The three lowest ³D° levels of Be²⁺, with the repulsion screened at κ = 0.15

Two electrons move in continuous space around a fixed nucleus of charge 4. In atomic units,
H = p₁²/2 + p₂²/2 − 4/r₁ − 4/r₂ + exp(−0.15r₁₂)/r₁₂.
The ³D° sector has L = 2, odd parity and antisymmetry in the positions of 1 and 2. It has no s orbitals, so its continuum starts at E∞ = −2, the 2p energy of Be³⁺. Enclose its lowest levels E₁ ≤ E₂ ≤ E₃, relative to the binding energies Bₖ = E∞ − Eₖ, taking the bound on E₄ from a homotopy.

Bounds and the final ranges are rounded outwards (lower ends down, upper ends up), but Ritz values along the path to the nearest. Gaps, shortfalls and margins come from the printed numbers, unless stated otherwise.

The start. Dropping exp(−0.15r₁₂)/r₁₂ leaves the hydrogenic H(0), whose lowest ³D° levels are at least −2.8889 (2p3d), −2.5000 (2p4d), −2.3200 (2p5d), −2.2223 (2p6d), −2.1633 (2p7d), −2.1250 (2p8d), −2.0988 (2p9d), −2.0800 (2p10d), −2.0662 (2p11d), −2.0556 (2p12d) and −2.0474 (2p13d).

The homotopy. H(t) = H(0) + t × exp(−0.15r₁₂)/r₁₂ increases with t, so a lower bound on a level holds for all later t. Each step picks a t at which level j is still under the known bound ρ on level j + 1, and bounds level j by Temple's inequality, Eⱼ ≥ ⟨H⟩ − σ²/(ρ − ⟨H⟩), for a function of 179 terms with variance σ². It starts from H(0)'s level 5, and rounds each bound down:
t | known | ⟨H(t)⟩ | σ² | new
1 | E₅ ≥ −2.1633 | −2.18876 | 2.33e-7 | E₄ ≥ −2.1888
So the index falls from 5 to 4, and that level's Ritz value at t = 1 is −2.1888.

The lowest Ritz values along the path, in the homotopy's space of 179 terms:
t | E₁ | E₂ | E₃ | E₄
0 | −2.8889 | −2.5000 | −2.3200 | −2.2222
0.25 | −2.8176 | −2.4677 | −2.3037 | −2.2132
0.5 | −2.7512 | −2.4377 | −2.2883 | −2.2046
0.75 | −2.6898 | −2.4098 | −2.2740 | −2.1965
1 | −2.6332 | −2.3840 | −2.2606 | −2.1888

Temple and Lehmann. Take the bound on E₄ as ρ = −2.1888. No level lies between E₃ and ρ, so (H − E₃)(H + 2.1888) ≥ 0. Any ψ with ⟨H⟩ < −2.1888 and variance σ² then gives E₃ ≥ ⟨H⟩ − σ²/(−2.1888 − ⟨H⟩). Temple's bound uses the third Rayleigh–Ritz function, and Lehmann's the function that maximizes the right-hand side, among
ψ = [Aw₂P(Ω) + Aw₁P(Ω − 2)] exp(−2r₁ − 0.6r₂) + Aw₂P(Ω − 2) exp(−3r₁ − 3r₂) − (1 ↔ 2),
where wⱼ = xⱼ + iyⱼ, A = w₁z₂ − z₁w₂, and each P(n) is any polynomial of degree n in r₁, r₂, r₁₂ (absent for n < 0). The table gives the Ritz upper bound, that function's variance, the two lower bounds, and the gap from Lehmann to Ritz.
Ω | terms | Ritz | σ² | Temple | Lehmann | gap/B₃ | seconds
1 | 4 | −1.03 | 0.464 | – | – | – | 0.04
2 | 12 | −2.256 | 0.00171 | −2.282 | −2.274 | 0.069 | 0.1
3 | 28 | −2.2604 | 0.00106 | −2.276 | −2.2654 | 0.019 | 0.2
4 | 55 | −2.26058 | 3.82e-4 | −2.2660 | −2.26078 | 7.7e-4 | 0.6
5 | 96 | −2.260638 | 6.93e-5 | −2.26161 | −2.260704 | 2.5e-4 | 2
6 | 154 | −2.260645 | 8.85e-6 | −2.26077 | −2.260675 | 1.2e-4 | 3
Up to Ω = 1 the Ritz value exceeds −2.1888, so no lower bound is given. Interval arithmetic certifies −2.260675 ≤ E₃ ≤ −2.260645, and the upper bound gives the scale B₃ ≈ 0.2606.

A certificate of 10 terms:
ψ = (1 − 0.332r₂ + 0.0452r₁₂ − 0.0133r₂r₁₂ + 0.00341r₂³ + 0.00086r₂²r₁₂) Aw₂ exp(−2r₁ − 0.6r₂) + (0.0529 − 0.0143r₂ + 0.00606r₁₂) Aw₁ exp(−2r₁ − 0.6r₂) + (1.26r₁₂) Aw₂ exp(−3r₁ − 3r₂) − (1 ↔ 2)
has ⟨H⟩ ≈ −2.24834 and σ² ≈ 0.00103. Subtracting 0.00103/0.05954 gives E₃ ≥ −2.2657, which is 0.019 B₃ short of the upper bound. Refitting without each term in turn, with unrounded coefficients, multiplies the shortfall by 8.4, 11, 1.3, 1.3, 18, 1.3, 1.2, 1.1, 1.0, 1.2.

What mattered for E₃. With the space at Ω = 5 restricted in one way at a time, the unrounded bounds lie this far from the unrounded Ritz value at Ω = 6, in units of B₃:
restriction | terms | Ritz above | Lehmann below
full space | 96 | 3.0e-5 | 2.2e-4
without exp(−3r₁ − 3r₂) | 76 | 1.9e-4 | 3.8e-4
no r₁₂ in P | 41 | 0.0019 | 7.7e-4
even powers of r₁₂ in P | 60 | 4.4e-4 | 3.7e-4
P linear in r₁₂ | 68 | 4.5e-5 | 2.6e-4
P quadratic in r₁₂ | 84 | 3.1e-5 | 2.2e-4
only the factor Aw₂ | 76 | 7.1e-5 | 2.3e-4

Level 2. The lower bound on E₃, rounded down, now serves as ρ = −2.261, with
ψ = [Aw₂P(Ω) + Aw₁P(Ω − 2)] exp(−2r₁ − 0.98r₂) + Aw₂P(Ω − 2) exp(−3r₁ − 3r₂) − (1 ↔ 2).
Ω | terms | Ritz | σ² | Temple | Lehmann | gap/B₂ | seconds
1 | 4 | −2.35 | 0.0210 | −2.59 | −2.58 | 0.60 | 0.06
2 | 12 | −2.3825 | 0.00225 | −2.402 | −2.3923 | 0.026 | 0.1
3 | 28 | −2.38396 | 1.56e-4 | −2.3853 | −2.38465 | 0.0018 | 0.3
4 | 55 | −2.384003 | 1.13e-5 | −2.384095 | −2.384069 | 1.7e-4 | 0.6
5 | 96 | −2.38400416 | 1.014e-6 | −2.3840125 | −2.3840096 | 1.4e-5 | 1
6 | 154 | −2.384004229 | 6.41e-8 | −2.38400476 | −2.38400457 | 8.9e-7 | 3
So −2.38400457 ≤ E₂ ≤ −2.384004229, and the upper bound gives the scale B₂ ≈ 0.3840.

A certificate of 9 terms:
ψ = (1 − 0.163r₂ + 0.0699r₁₂ − 0.0472r₁r₂ − 0.016r₂r₁₂ + 0.0452r₁r₁₂ − 0.00808r₂³ + 0.0108r₁r₂² − 0.0104r₁r₂r₁₂) Aw₂ exp(−2r₁ − 0.98r₂) − (1 ↔ 2)
has ⟨H⟩ ≈ −2.38371 and σ² ≈ 5.90e-4. Subtracting 5.90e-4/0.12271 gives E₂ ≥ −2.3886, which is 0.012 B₂ short of the upper bound. Refitted without each term in turn, the shortfall grows by factors of 10, 2.3, 1.6, 1.7, 1.5, 1.7, 7.2, 1.5, 1.5.

Where the slack in E₂ is. By quadrature, each range of the larger distance holds these shares of the Ritz function's probability and variance:
max(r₁, r₂) | probability at Ω = 5 | σ² at Ω = 2 | σ² at Ω = 5
below 0.5 | < 0.1% | 5.9% | 3.7%
0.5 to 2 | 6.1% | 58.2% | 57.8%
2 to 7 | 51.1% | 29.0% | 32.9%
7 to 20 | 42.8% | 6.9% | 5.6%
above 20 | < 0.1% | < 0.1% | < 0.1%

Level 1. The lower bound on E₂, rounded down, now serves as ρ = −2.385, with
ψ = [Aw₂P(Ω) + Aw₁P(Ω − 2)] exp(−2r₁ − 1.3r₂) + Aw₂P(Ω − 2) exp(−3r₁ − 3r₂) − (1 ↔ 2).
Ω | terms | Ritz | σ² | Temple | Lehmann | gap/B₁ | seconds
0 | 1 | −2.60 | 0.0314 | −2.75 | −2.75 | 0.24 | 0.04
1 | 4 | −2.631 | 0.00358 | −2.646 | −2.643 | 0.019 | 0.08
2 | 12 | −2.63315 | 1.64e-4 | −2.63382 | −2.63356 | 6.5e-4 | 0.3
3 | 28 | −2.633195 | 2.00e-5 | −2.633276 | −2.633252 | 9.0e-5 | 0.5
4 | 55 | −2.6331968 | 2.39e-6 | −2.6332065 | −2.6332042 | 1.2e-5 | 1
5 | 96 | −2.63319701 | 2.85e-7 | −2.6331982 | −2.63319784 | 1.3e-6 | 2
So −2.63319784 ≤ E₁ ≤ −2.63319701, and the upper bound gives the scale B₁ ≈ 0.6332.

A certificate of 8 terms:
ψ = (1 + 0.022r₂ + 0.19r₁₂ + 0.07r₂² − 0.041r₁r₂ + 0.04r₁r₁₂ − 0.029r₁₂² + 0.0018r₁₂³) Aw₂ exp(−2r₁ − 1.3r₂) − (1 ↔ 2)
has ⟨H⟩ ≈ −2.633165 and σ² ≈ 5.35e-5. Subtracting 5.35e-5/0.248165 gives E₁ ≥ −2.63339, which is 3.0e-4 B₁ short of the upper bound. Refitted without each term in turn, the shortfall grows by factors of 240, 1.1, 25, 18, 12, 12, 5.6, 2.2.

Uncertified moments of three trial functions for E₁, where a cusp is the mean logarithmic slope of ψ/A at contact:
function | Ritz, Ω = 2 | Lehmann, Ω = 2 | Ritz, Ω = 5
⟨r₁⟩ = ⟨r₂⟩ | 2.274 | 2.260 | 2.277
⟨r₁₂⟩ | 3.509 | 3.480 | 3.515
⟨1/r₁₂⟩ | 0.3342 | 0.3363 | 0.3340
cusp in r₁ (Kato's value: −2) | −1.999 | −1.999 | −1.999

What the starting level buys:
start at t = 0 | steps in t | E₄ ≥ | margin over E₃'s upper bound, in B₃
E₄ ≥ −2.2223 | none | −2.2223 | 0.15
E₅ ≥ −2.1633 | 1 | −2.1888 | 0.28
E₆ ≥ −2.125 | 1, 1 | −2.1888 | 0.28
E₇ ≥ −2.0988 | 1, 1, 1 | −2.1888 | 0.28
E₈ ≥ −2.08 | 1, 1, 1, 1 | −2.1888 | 0.28
E₉ ≥ −2.0662 | 1, 1, 1, 1, 1 | −2.1888 | 0.28
E₁₀ ≥ −2.0556 | 1, 1, 1, 1, 1, 1 | −2.1888 | 0.28
E₁₁ ≥ −2.0474 | 1, 1, 1, 1, 1, 1, 1 | −2.1888 | 0.28

What follows. One unit of energy is about 27.211 eV, and the approximate values come from the lower ends. The last 2 columns show how far each lower bound falls short of the best upper one, divided by that level's scale.
k | Bₖ | ≈ Bₖ in eV | H(0) | Lehmann
1 | 0.63319701 to 0.63319784 | 17.2 | 0.40 | 1.3e-6
2 | 0.384004229 to 0.384004570 | 10.4 | 0.30 | 8.9e-7
3 | 0.260645 to 0.260675 | 7.09 | 0.23 | 1.2e-4
The fourth ³D° level is bound by at most 0.19.